Effective mass along ∇x from the ground state's density, in a body-centred tetragonal lattice with space group I4₁22

In the infinite continuum, H = −∇² + (∇²√ρ)/√ρ has ground state √ρ, where

ρ = 1 + 0.4 C₁ − 0.5 C₂
C₁ = cos x cos z + cos x sin z + cos y cos z − cos y sin z
C₂ = sin x sin y

The coordinates are the phases of the reciprocal basis vectors, in which ∇² = ∂x² + ∂y² + 0.25∂z². For small k along ∇x the lowest band is φ|k|². Bound φ = m/m*, which is also a mean-field condensate's superfluid fraction at this density.

Bounds are rounded outwards (lower ones down, upper ones up). Percentages come from the printed numbers.

For periodic u, the state √ρ exp(iκ(x + u)) has energy κ²J, where J = ⟨ρ|∇(x + u)|²⟩ is a mean over the cell. The best u is exact to order κ², so φ = min J. Subdividing the cell proves 0.17 ≤ ρ ≤ 1.83, so φ ≥ 0.17. By Cauchy–Schwarz, any conserved current also gives a lower bound. A uniform one gives φ ≥ 1/⟨1/ρ⟩ ≥ 0.71, and straight streamlines (Leggett) the mean of each line's harmonic mean, φ ≥ 0.82. At fixed x, ρ averages to 1, so no u(x) improves on φ ≤ 1.

Any u has a residual r = ∇·ρ∇(x + u), and correcting it would lower J by exactly ⟨r (−∇·ρ∇)⁻¹ r⟩. Replacing ρ there by its extremes puts the minimum between J − R/0.17 and J − R/1.83, where R = ⟨r (−∇²)⁻¹ r⟩. These eleven waves are needed, with −∇²f = tf:

wave | t | mean square
f₁ = sin x cos z + sin x sin z | 1.25 | 1/2
f₂ = cos x sin y | 2 | 1/4
f₃ = sin y cos z + sin y sin z | 1.25 | 1/2
f₄ = sin x cos y cos 2z | 3 | 1/8
f₅ = sin 2x | 4 | 1/2
f₆ = sin 2x sin 2z | 5 | 1/4
f₇ = sin(2x + y) sin z − sin(2x − y) cos z | 5.25 | 1/2
f₈ = sin(2x + y) cos z − sin(2x − y) sin z | 5.25 | 1/2
f₉ = sin(x + 2y) sin z + sin(x − 2y) cos z | 5.25 | 1/2
f₁₀ = sin(x + 2y) cos z + sin(x − 2y) sin z | 5.25 | 1/2
f₁₁ = sin 2x cos 2y | 8 | 1/4

∇x·∇C₁ = −f₁ and ∇x·∇C₂ = f₂. So u = 0 has r = −0.4 f₁ − 0.5 f₂ and R = 0.4²×(1/2)/1.25 + 0.5²×(1/4)/2 ≈ 0.09525, giving 0.43 ≤ φ ≤ 0.95, which gains nothing from below. Next vary u in f₁ and f₂.

−∇·(C₁∇f₁) = (3/2) f₄ + f₅ + (5/4) f₆
−∇·(C₂∇f₁) = (1/8) f₃ − (9/16) f₇ − (9/16) f₈
−∇·(C₁∇f₂) = (1/2) f₃ + (3/4) f₇ + (3/4) f₈ − (3/4) f₉ + (3/4) f₁₀
−∇·(C₂∇f₂) = (1/2) f₅ − f₁₁

With coefficients c₁ and c₂, J = 1 + 0.4 c₁ + 0.25 c₂ + 0.625 c₁² + 0.5 c₂². Near its minimum, u = −0.32 f₁ − 0.25 f₂ has J ≈ 0.9048 and
r = 0.03 f₃ + 0.192 f₄ + 0.0655 f₅ + 0.16 f₆ + 0.165 f₇ + 0.165 f₈ − 0.075 f₉ + 0.075 f₁₀ + 0.125 f₁₁.
Then R ≈ 0.0105 (its largest parts being 25% from f₈, 25% from f₇ and 15% from f₄), so 0.843 ≤ φ ≤ 0.900. The best u has the symmetry of ∇x·∇ρ, and all such waves up to a cutoff give:

symmetrized waves in u | J ≤ | φ ≥ | φ ≤ | width/(1 − φ) | time
3 with t ≤ 2 | 0.905 | 0.844 | 0.899 | 50% | 0.9 ms
7 with t ≤ 3.25 | 0.903 | 0.849 | 0.898 | 45% | 0.9 ms
16 with t ≤ 6 | 0.894 | 0.880 | 0.893 | 12% | 5 ms
37 with t ≤ 11 | 0.8914 | 0.8873 | 0.8910 | 3.4% | 1 ms
85 with t ≤ 19 | 0.89058 | 0.88965 | 0.89049 | 0.77% | 2 ms
190 with t ≤ 32 | 0.89037 | 0.89023 | 0.89036 | 0.12% | 7 ms
432 with t ≤ 55.25 | 0.8903317 | 0.8903219 | 0.8903308 | 0.0081% | 22 ms

So 1.123178 ≤ m*/m ≤ 1.123190. Second order in ρ − 1 gives 1 − 0.09525, which is provably too high, by about 13% of 1 − φ. Along ∇z, φ lies in [0.964, 0.965], so that direction is lighter.

Changing the modulation gives:

ρ | second order | certified φ
1 + 0.2 C₁ − 0.25 C₂ | 0.976 | [0.975, 0.976]
1 − 0.5 C₂ | 0.969 | [0.967, 0.968]
1 + 0.4 C₁ | 0.936 | [0.929, 0.930]